One electron on the bare nuclei of C₆H₇NO (SMILES OCc1cccnc1)

The 15 nuclei of C₆H₇NO are fixed by this idealized Z-matrix, in bohr and degrees:
O1
C2 O1 2.7
C3 C2 2.85 O1 111
C4 C3 2.65 C2 121 O1 60
C5 C4 2.65 C3 120 C2 180
C6 C5 2.6 C4 118 C3 0
N7 C6 2.55 C5 124 C4 0
C8 N7 2.55 C6 117 C5 0
H9 O1 1.85 C2 108 C3 30
H10 C2 2.05 O1 108 H9 −90
H11 C2 2.05 O1 109 H9 150
H12 C4 2.05 C3 120 C2 0
H13 C5 2.05 C4 121 C3 180
H14 C6 2.05 C5 121 C4 180
H15 C8 2.05 C3 121 C2 0
One nonrelativistic electron in ℝ³ has H = −½Δ − Σ Zᵢ/rᵢ in atomic units. We enclose the deepest levels of this ion, C₆H₇NO⁵⁷⁺.

Bounds are rounded outwards (lower ones down, upper ones up). Percentages come from the printed numbers.

Near a nucleus Z, the other 14 attract by Φ + U₁ + U₂ + …, where the multipole Uₗ has the angular mean square (Mₗrˡ)²/(2l+1), so M₁ is the field. Its 1s level should be near e = −Z²/2 − Φ. Distances are shown rounded, but all sums use them unrounded.
O1: Φ = 6/2.7 + 6/4.57 + 6/5.71 + 6/8.19 + 6/9.37 + 7/8.84 + 6/6.66 + 1/1.85 + 1/3.86 + 1/3.89 + 1/5.49 + 1/9.57 + 1/11.4 + 1/7.19 ≈ 9.221, so e ≈ −41.221. The fields, 0.82 from C2, 0.29 from H9, 0.29 from C3, 0.18 from C4 and 10 more, combine to M₁ = 1.69; M₂ = 0.344 and M₃ = 0.164.
C2: Φ = 8/2.7 + 6/2.85 + 6/4.79 + 6/7.22 + 6/8.05 + 7/7.19 + 6/4.81 + 1/3.71 + 2×1/2.05 + 1/5.19 + 1/8.88 + 1/10.1 + 1/5.26 ≈ 11.959, so e ≈ −29.959. The fields, 1.1 from O1, 0.74 from C3, 0.26 from C4, 0.26 from C8 and 10 more, combine to M₁ = 1.37; M₂ = 0.320 and M₃ = 0.284.
C3: Φ = 8/4.57 + 6/2.85 + 6/2.65 + 6/4.59 + 6/5.20 + 7/4.59 + 6/2.64 + 1/4.53 + 1/4.03 + 1/4.01 + 1/4.08 + 1/6.46 + 1/7.24 + 1/4.09 ≈ 13.878, so e ≈ −31.878. The fields, 0.86 from C8, 0.85 from C4, 0.74 from C2, 0.38 from O1 and 10 more, combine to M₁ = 0.557; M₂ = 0.595 and M₃ = 0.271.
C4: Φ = 8/5.71 + 6/4.79 + 2×6/2.65 + 2×6/4.50 + 7/5.27 + 1/5.47 + 1/6.45 + 1/5.32 + 1/2.05 + 1/4.10 + 1/6.39 + 1/6.40 ≈ 12.744, so e ≈ −30.744. The fields, 0.85 from C3, 0.85 from C5, 0.30 from C6, 0.30 from C8 and 10 more, combine to M₁ = 1.44; M₂ = 0.552 and M₃ = 0.234.
C5: Φ = 8/8.19 + 6/7.22 + 6/4.59 + 6/2.65 + 6/2.6 + 7/4.55 + 6/5.16 + 1/7.60 + 1/8.62 + 1/7.82 + 1/4.08 + 1/2.05 + 1/4.06 + 1/7.21 ≈ 11.883, so e ≈ −29.883. The fields, 0.89 from C6, 0.85 from C4, 0.34 from N7, 0.28 from C3 and 10 more, combine to M₁ = 1.65; M₂ = 0.521 and M₃ = 0.251.
C6: Φ = 8/9.37 + 6/8.05 + 6/5.20 + 6/4.50 + 6/2.6 + 7/2.55 + 6/4.35 + 1/8.64 + 1/8.92 + 1/8.93 + 1/6.37 + 1/4.06 + 1/2.05 + 1/6.16 ≈ 11.914, so e ≈ −29.914. The fields, 1.1 from N7, 0.89 from C5, 0.32 from C8, 0.30 from C4 and 10 more, combine to M₁ = 1.70; M₂ = 0.580 and M₃ = 0.281.
N7: Φ = 8/8.84 + 6/7.19 + 6/4.59 + 6/5.27 + 6/4.55 + 2×6/2.55 + 1/8.18 + 1/7.50 + 1/8.34 + 1/7.32 + 1/6.39 + 1/3.89 + 1/3.88 ≈ 11.393, so e ≈ −35.893. The fields, 0.92 from C6, 0.92 from C8, 0.29 from C5, 0.28 from C3 and 10 more, combine to M₁ = 1.93; M₂ = 0.528 and M₃ = 0.247.
C8: Φ = 8/6.66 + 6/4.81 + 6/2.64 + 6/4.50 + 6/5.16 + 6/4.35 + 7/2.55 + 1/6.28 + 1/4.95 + 1/6.11 + 1/6.38 + 1/7.21 + 1/6.16 + 1/2.05 ≈ 12.811, so e ≈ −30.811. The fields, 1.1 from N7, 0.86 from C3, 0.32 from C6, 0.30 from C4 and 10 more, combine to M₁ = 1.50; M₂ = 0.624 and M₃ = 0.274.

Cutting space into disjoint balls and their exterior, with Neumann conditions, lowers every level. For a nucleus alone in a ball of radius d, the slopes of hydrogen's regular s and p solutions at Zd give floors, in units of Z²: O (d = 1) has its first two levels above −0.501×64 and −0.159×64; N (d = 0.8) has its first two levels above −0.503×49 and −0.181×49; C (d = 0.9) has its first two levels above −0.504×36 and −0.183×36; H (d = 0.5) has no level under −3.056. In C3's ball the others attract by at most Σ Z/(distance − 0.9) ≈ 8/3.67 + 6/1.95 + 6/1.75 + 6/3.69 + 6/4.30 + 7/3.69 + 6/1.74 + 1/3.63 + 1/3.13 + 1/3.11 + 1/3.18 + 1/5.56 + 1/6.34 + 1/3.19, which rounds up to 19.0. The exterior's potential is harmonic, so it is lowest on some ball's surface. For each ball, here are that attraction, the floors under its first two levels, and the floor under the potential on its surface.
ball | others | first | second | surface
O1 | 12.5 | −44.6 | −22.7 | −20.5
C2, C6 | 16.3 | −34.5 | −22.9 | −23.0
C3 | 19.0 | −37.2 | −25.6 | −25.7
C4 | 17.2 | −35.4 | −23.8 | −23.9
C5 | 16.1 | −34.3 | −22.7 | −22.8
N7 | 14.8 | −39.5 | −23.7 | −23.6
C8 | 17.5 | −35.7 | −24.1 | −24.2
H9 (the worst H) | 15.1 | −18.2 | – | −17.1
So at most 8 levels lie under ρ = −25.7, set by C3's surface, and the ground energy is at least −44.6, against −1682 for the united atom.

With that count, Temple's lower bound lies about σ²/(−25.7 − e) under the energy of a trial function with variance σ². A plain 1s has σ² ≈ M₁²/Z² + 9M₂²/2Z⁴ + 45M₃²/Z⁶. The factor 1 + Σ Uₗ(1/(lZ²) + r/((l+1)Z)), over l ≤ L, cancels those multipoles and gains about 9M₁²/4Z⁴ + 15M₂²/2Z⁶ + 525M₃²/8Z⁸.
O1: σ² ≈ 1.69²/64 + 0.344²/910 + 0.164²/5825 ≈ 0.045, and with every remainder bounded it is at most 0.045, costing 0.045/15.5 = 0.0029. Polarizing gains 0.0016 + 3.4×10⁻⁶ + 1.1×10⁻⁷, and leaves σ² ≤ 0.00021, 2.6×10⁻⁵, 2.0×10⁻⁵ for L = 1, 2, 3.
C2: σ² ≈ 1.37²/36 + 0.320²/288 + 0.284²/1037 ≈ 0.053, and with every remainder bounded it is at most 0.053, costing 0.053/4.26 = 0.012. Polarizing gains 0.0033 + 1.6×10⁻⁵ + 3.2×10⁻⁶, and leaves σ² ≤ 0.00058, 0.00021, 0.00011 for L = 1, 2, 3.
C3: σ² ≈ 0.557²/36 + 0.595²/288 + 0.271²/1037 ≈ 0.0099, and with every remainder bounded it is at most 0.011, costing 0.011/6.18 = 0.0018. Polarizing gains 0.00054 + 5.7×10⁻⁵ + 2.9×10⁻⁶, and leaves σ² ≤ 0.0014, 9.0×10⁻⁵, 1.1×10⁻⁵ for L = 1, 2, 3.
C4: σ² ≈ 1.44²/36 + 0.552²/288 + 0.234²/1037 ≈ 0.059, and with every remainder bounded it is at most 0.059, costing 0.059/5.04 = 0.012. Polarizing gains 0.0036 + 4.9×10⁻⁵ + 2.1×10⁻⁶, and leaves σ² ≤ 0.0014, 0.00020, 0.00013 for L = 1, 2, 3.
C5: σ² ≈ 1.65²/36 + 0.521²/288 + 0.251²/1037 ≈ 0.077, and with every remainder bounded it is at most 0.078, costing 0.078/4.18 = 0.019. Polarizing gains 0.0047 + 4.4×10⁻⁵ + 2.5×10⁻⁶, and leaves σ² ≤ 0.0015, 0.00028, 0.00020 for L = 1, 2, 3.
C6: σ² ≈ 1.70²/36 + 0.580²/288 + 0.281²/1037 ≈ 0.082, and with every remainder bounded it is at most 0.082, costing 0.082/4.21 = 0.019. Polarizing gains 0.0050 + 5.4×10⁻⁵ + 3.1×10⁻⁶, and leaves σ² ≤ 0.0017, 0.00033, 0.00023 for L = 1, 2, 3.
N7: σ² ≈ 1.93²/49 + 0.528²/534 + 0.247²/2614 ≈ 0.077, and with every remainder bounded it is at most 0.077, costing 0.077/10.2 = 0.0075. Polarizing gains 0.0035 + 1.8×10⁻⁵ + 6.9×10⁻⁷, and leaves σ² ≤ 0.00069, 0.00013, 9.3×10⁻⁵ for L = 1, 2, 3.
C8: σ² ≈ 1.50²/36 + 0.624²/288 + 0.274²/1037 ≈ 0.064, and with every remainder bounded it is at most 0.065, costing 0.065/5.11 = 0.013. Polarizing gains 0.0039 + 6.3×10⁻⁵ + 2.9×10⁻⁶, and leaves σ² ≤ 0.0017, 0.00025, 0.00015 for L = 1, 2, 3.

Lehmann's method treats the 8 functions together: if (H−λ)(H−ρ) is negative on the span of m of them, m levels lie between λ and ρ. Terms between sites are bounded by Cauchy–Schwarz. This and Ritz's upper bounds take 1.8 s of interval arithmetic. The table has each level's enclosure without polarization, its widths before rounding as L grows, and the best enclosure.
level | near | L=0 | widths at L=1, 2, 3 | best | width/Φ
1 | O1 | [−41.2242, −41.2212] | 1×10⁻⁵, 1×10⁻⁶, 1×10⁻⁶ | [−41.222840, −41.222837] | 3×10⁻⁵%
2 | N7 | [−35.9005, −35.8929] | 7×10⁻⁵, 1×10⁻⁵, 8×10⁻⁶ | [−35.896485, −35.896476] | 8×10⁻⁵%
3 | C3 | [−31.8798, −31.8781] | 0.0002, 2×10⁻⁵, 2×10⁻⁶ | [−31.878741, −31.878738] | 2×10⁻⁵%
4 | C8 | [−30.824, −30.810] | 0.0003, 5×10⁻⁵, 3×10⁻⁵ | [−30.81494, −30.81490] | 0.0003%
5 | C4 | [−30.756, −30.744] | 0.0003, 4×10⁻⁵, 2×10⁻⁵ | [−30.74786, −30.74782] | 0.0003%
6 | C2 | [−29.972, −29.958] | 0.0001, 5×10⁻⁵, 2×10⁻⁵ | [−29.96191, −29.96187] | 0.0003%
7 | C6 | [−29.934, −29.913] | 0.0004, 0.0001, 9×10⁻⁵ | [−29.91883, −29.91873] | 0.0008%
8 | C5 | [−29.902, −29.882] | 0.0004, 0.0001, 9×10⁻⁵ | [−29.88752, −29.88743] | 0.0008%

The C levels spread over at least 1.99, from C3 up to C5. To more digits C6's e is in [−29.9136590, −29.9136589], so level 7 lies between 0.00507 and 0.00518 below it. The balls' −44.6 was 8.2% too low.